Quantum Max Cut on a graph with 7 vertices and 14 edges

On 7 qubits, hᵢⱼ = (1 − SWAPᵢⱼ)/2 projects on a singlet. Bound the top eigenvalue λ of Σ hᵢⱼ over the 14 edges 1–2, 1–5, 2–3, 2–5, 2–6, 2–7, 3–4, 3–5, 3–6, 4–5, 4–7, 5–6, 5–7, 6–7.

Bounds are rounded outwards (lower ones down, upper ones up). Percentages come from the printed bounds, and the share of λ that the matching achieves is rounded down.

Any state's score bounds λ from below. A maximum cut, {1,3,6,7} | {2,4,5}, misses 2–5, 3–6, 4–5, 6–7, and scores 10/2 as a product state. Singlets on the matching 2–7, 3–4, 5–6 leave 1/4 on the other edges, and score 3 + 11/4 = 5.75.

From above, a star of d edges has Σh ≤ (d+1)/2, so the positive parts of 2⟨h⟩ − 1 form a fractional matching. Its dual, yᵢ + yⱼ ≥ 1 with y = 1/2 on every vertex, gives λ ≤ (14 + 3.5)/2 = 8.75.

Squares of Hermitian operators are nonnegative, and expand by h² = h and {hᵢⱼ, hᵢₖ} = (hᵢⱼ + hᵢₖ − hⱼₖ)/2. Images are under (3 7).
  (7 − 3(h₁₂ + h₂₃ + h₂₆ + h₂₇) − h₂₅)² = 49 − 18(h₁₂ + h₂₃ + h₂₆ + h₂₇) − 7h₂₅ − 4.5(h₁₃ + h₁₆ + h₁₇ + h₃₆ + h₃₇ + h₆₇) − 1.5(h₁₅ + h₃₅ + h₅₆ + h₅₇), weight 23
  (7 − 3(h₂₃ + h₃₄ + h₃₅) − 4h₃₆)² = 49 − 18(h₂₃ + h₃₄ + h₃₅) − 22h₃₆ − 4.5(h₂₄ + h₂₅ + h₄₅) − 6(h₂₆ + h₄₆ + h₅₆), weight 25, 2 images
  (5 − 3(h₃₄ + h₄₇) − 2h₄₅)² = 25 − 13.5(h₃₄ + h₄₇) − 10h₄₅ − 3(h₃₅ + h₅₇) − 4.5h₃₇, weight 30
  (7 − 3(h₁₅ + h₄₅ + h₅₆) − 2(h₃₅ + h₅₇))² = 49 − 18(h₁₅ + h₄₅ + h₅₆) − 13(h₃₅ + h₅₇) − 3(h₁₃ + h₁₇ + h₃₄ + h₃₆ + h₄₇ + h₆₇) − 4.5(h₁₄ + h₁₆ + h₄₆) − 2h₃₇, weight 21
  (2 − (h₂₆ + h₃₆ + h₅₆ + h₆₇))² = 4 − 1.5(h₂₆ + h₃₆ + h₅₆ + h₆₇) − 0.5(h₂₃ + h₂₅ + h₂₇ + h₃₅ + h₃₇ + h₅₇), weight 148
  (3 − 2(h₁₂ + h₁₅ + h₂₅))² = 9 − 6(h₁₂ + h₁₅ + h₂₅), weight 87
  (3 − 2(h₃₄ + h₃₅ + h₄₅))² = 9 − 6(h₃₄ + h₃₅ + h₄₅), weight 3, 2 images
The weighted sum is ≥ 0, with constant 23×49 + 2×25×49 + 30×25 + 21×49 + 148×4 + 87×9 + 2×3×9 = 6785. Dropping non-edges, each coefficient of −h should reach 938:
  1–2: 23×18 + 87×6 = 936, short by 2
  1–5: 23×1.5 + 21×18 + 87×6 = 934.5, short by 3.5
  2–3, 2–7: 23×18 + 25×18 + 148×0.5 = 938
  2–5: 23×7 + 2×25×4.5 + 148×0.5 + 87×6 = 982
  2–6: 23×18 + 2×25×6 + 148×1.5 = 936, short by 2
  3–4, 4–7: 25×18 + 30×13.5 + 21×3 + 3×6 = 936, short by 2 each
  3–5, 5–7: 23×1.5 + 25×18 + 30×3 + 21×13 + 148×0.5 + 3×6 = 939.5
  3–6, 6–7: 23×4.5 + 25×22 + 21×3 + 148×1.5 = 938.5
  4–5: 2×25×4.5 + 30×10 + 21×18 + 2×3×6 = 939
  5–6: 23×1.5 + 2×25×6 + 21×18 + 148×1.5 = 934.5, short by 3.5
Since h ≤ 1, λ ≤ (6785 + 15)/938 < 7.2495.

Diagonalization certifies 6.78411 ≤ λ ≤ 6.78412. Measured from the lower end, the stars are 29% off and these squares 6.9%. At level k of a hierarchy, a semidefinite program finds the best sum of squares of degree-k polynomials in Paulis or swaps:
  Pauli level 1 (16 moments): λ ≤ 8.8495, 30% off
  swap level 1 (81 moments): λ ≤ 6.9079, 1.8% off
  Pauli level 2 (81 moments): λ ≤ 6.8494, 0.96% off
  swap level 2 (141 moments, 0.7 s): λ ≤ 6.78412, <0.001% off

Uncertified ⟨h⟩ at swap level 1 (in brackets, the top eigenstate), for one edge of each symmetry class: 0.65 (0.54) on 1–2, 0.71 (0.67) on 1–5, 0.61 (0.69) on 2–3, 0.10 (0.17) on 2–5, 0.24 (0.18) on 2–6, 0.69 (0.64) on 3–4, 0.29 (0.29) on 3–5, 0.52 (0.46) on 3–6, 0.38 (0.44) on 4–5, 0.61 (0.63) on 5–6. The relaxation puts 7.728 on the 21 pairs within {1…7}, where a total spin ≥ 1/2 allows (7 − 1)(7 + 3)/8 = 7.5. That constraint alone gives 6.8115, closing 78% of the gap.

Total spin 7/2 scores 0. For each lower total spin S, the top eigenvalue, and its bound from swap level 1 with ⟨hS²⟩ = S(S+1)⟨h⟩ imposed:
  S = 5/2, irrep [6,1], dimension 7 − 1 = 6: 3.5; bound 3.501
  S = 3/2, irrep [5,2], dimension 21 − 7 = 14: x/2 ≈ 5.684, where x⁴ − 37x³ + 507x² − 3047x + 6774 = 0; bound 5.685
  S = 1/2, irrep [4,3], dimension 35 − 21 = 14: 6.784; bound 6.793
Only S = 1/2 has a bound reaching λ.

By the printed squares alone, the matching achieves 5.75/7.2495 ≥ 79.3% of λ.